An acceptor in a spherical valence band

The Luttinger parameters are γ₁ = 1 and γ₂ = γ₃ = 0.25. With spin-3/2 matrices J, in effective atomic units, H = 0.8125p² − 0.25(p·J)² − 1/r. Enclose E, the second level with total angular momentum F = 5/2 and even parity, in the 3D continuum.

Bounds are rounded outwards (lower ones down, upper ones up), and each ε up to which W ≥ 0 is proved is rounded down. Gaps and percentages come from the printed numbers.

The bands' inverse masses are 0.5 and 1.5. The kinetic energy is ½p·Gp for a 12×12 matrix G, whose symmetric choice has eigenvalues 0 (×4), 1.25 (×6) and 2.25 (×2). The momenta commute, so ½iε_abc J_c can be added to G_ab for free, which makes them 0.5 (×10) and 3.5 (×2).

The kinetic energy is at least 0.25p², and the sector's second Coulomb level has n = 4, so E ≥ −1/(2·0.5·4²) ≥ −0.06250.

To prove E ≥ ε, show that H − ε has at most one negative eigenvalue. For a share t of the kinetic energy, write H − ε = [t(p² + λ²)/2 − 1/r] + W. The bracket is diagonal in the Sturmians, which are Coulomb functions with the common exponent λ and ⟨1/r⟩ = 1. Its entries are tλn − 1, with n = radial nodes + ℓ + 1, so only the first few are negative. W is a sum of squares ‖Xψ‖². Projecting each Xψ on a few Sturmians can only lower it, and leaves a finite matrix (Bazley–Fox).

Take t = 0.49, λ = 0.5 and ε = −0.06126, so that W = ½p·(G − 0.49)p + 0.00001. Drop the last term, which is positive. Let c₁ to c₈ be ψ's coefficients on (nℓ) = 3d, 4d, 5d, 5g, 6d, 6g, 7d, 7g. The bracket is nonnegative on all others, and on these it gives
  −0.265c₁² − 0.02c₂² + 0.225c₃² + 0.225c₄² + 0.47c₅² + 0.47c₆² + 0.715c₇² + 0.715c₈².
Projected on n ≤ 6, the term in p·(G − t)p adds
  0.1137(c₁ + 0.3849c₂ − 0.06249c₃ + 2.938c₄ − 0.1225c₅ + 1.115c₆ − 0.06123c₇ + 0.4358c₈)²
  + 0.1261(c₂ + 0.4046c₃ − 0.1544c₄ − 0.3182c₅ + 2.897c₆ − 0.1591c₇ + 1.132c₈)²
  + 0.1157(c₃ − 0.3815c₄ + 0.02264c₅ − 0.01338c₆ − 0.3932c₇ + 2.798c₈)²
  + 0.08201(c₄ + 0.2917c₆ − 0.01047c₈)²
  + 0.006357(c₅ − 0.5911c₆ + (2/3)c₇ − 1.386c₈)²
  + 0.08380(c₆ + (√22/11)c₈)²
  + 0.002500(c₇)²
  + 0.06808(c₈)².
The sum has the diagonal −0.151, 0.123, 0.362, 1.31, 0.491, 1.76, 0.742, 1.90. Eliminating c₈ down to c₁ gives the pivots 1.90, 0.729, 1.63, 0.480, 1.24, 0.280, 0.023, −0.240. With only one negative pivot, E ≥ −0.06126.

Now every square is projected on n ≤ N + 1. The upper bound is Rayleigh–Ritz's on n ≤ N, with its own λ, and both are checked in interval arithmetic.
N | functions | λ | t | lower | upper | gap/binding | seconds, given λ
4 | 2 | 0.5 | 0.47 | −0.0592 | −0.0485 | 0.18 | 0.09
5 | 4 | 0.45 | 0.498 | −0.05867 | −0.0509 | 0.13 | 0.1
7 | 8 | 0.45 | 0.498 | −0.058353 | −0.05802 | 0.0057 | 0.2
9 | 12 | 0.45 | 0.498 | −0.058310 | −0.058269 | 7.0e-4 | 0.2
12 | 18 | 0.8 | 0.18 | −0.0582982 | −0.0582950 | 5.5e-5 | 0.2
16 | 26 | 0.8 | 0.18 | −0.05829623 | −0.05829599 | 4.1e-6 | 0.2
22 | 38 | 1 | 0.11 | −0.0582961008 | −0.0582960910 | 1.7e-7 | 0.2
The binding energy obeys 0.0582960910 ≤ −E ≤ 0.0582961008, and relative gaps use its lower end. The earlier lower bounds fall short of the best upper one by 7.2% (heaviest mass) and 5.1% (the worked projection).

At N = 12 and λ = 0.8, a small t leaves more Sturmians with tλn < 1, and a large t makes W ≥ 0 fail sooner:
t | 1/(tλ) | W ≥ 0 is proved up to ε = | lower
0.02 | 62.5 | −0.00640 | none found
0.04 | 31.3 | −0.01280 | none found
0.1 | 12.5 | −0.03200 | −0.0582999
0.18 | 6.94 | −0.05760 | −0.0582982
0.33 | 3.79 | −0.10560 | −0.1057

The best Ritz function's moments (uncertified) are ⟨1/r⟩ ≈ 0.117, ⟨r⟩ ≈ 11.3 and ⟨p²⟩ ≈ 0.229. The weights of ℓ = 2 and 4 are 0.9418 and 0.0582.

Other levels, bounded the same way:
sector | level | lower | upper | level − E ≥ | ≤
F = 3/2, even | 1 | −0.649291 | −0.649269 | −0.590995 | −0.590972
F = 3/2, odd | 1 | −0.234043 | −0.234032 | −0.175747 | −0.175735
F = 5/2, odd | 1 | −0.156309 | −0.156296 | −0.098013 | −0.097999
F = 5/2, even | 1 | −0.102285 | −0.102283 | −0.043989 | −0.043986

Varying a factor on γ₂ and γ₃:
factor | binding at least | at most
0.3 | 0.035614 | 0.035616
0.6 | 0.042405 | 0.042407
0.9 | 0.053209 | 0.053212
1 | 0.058296 | 0.058297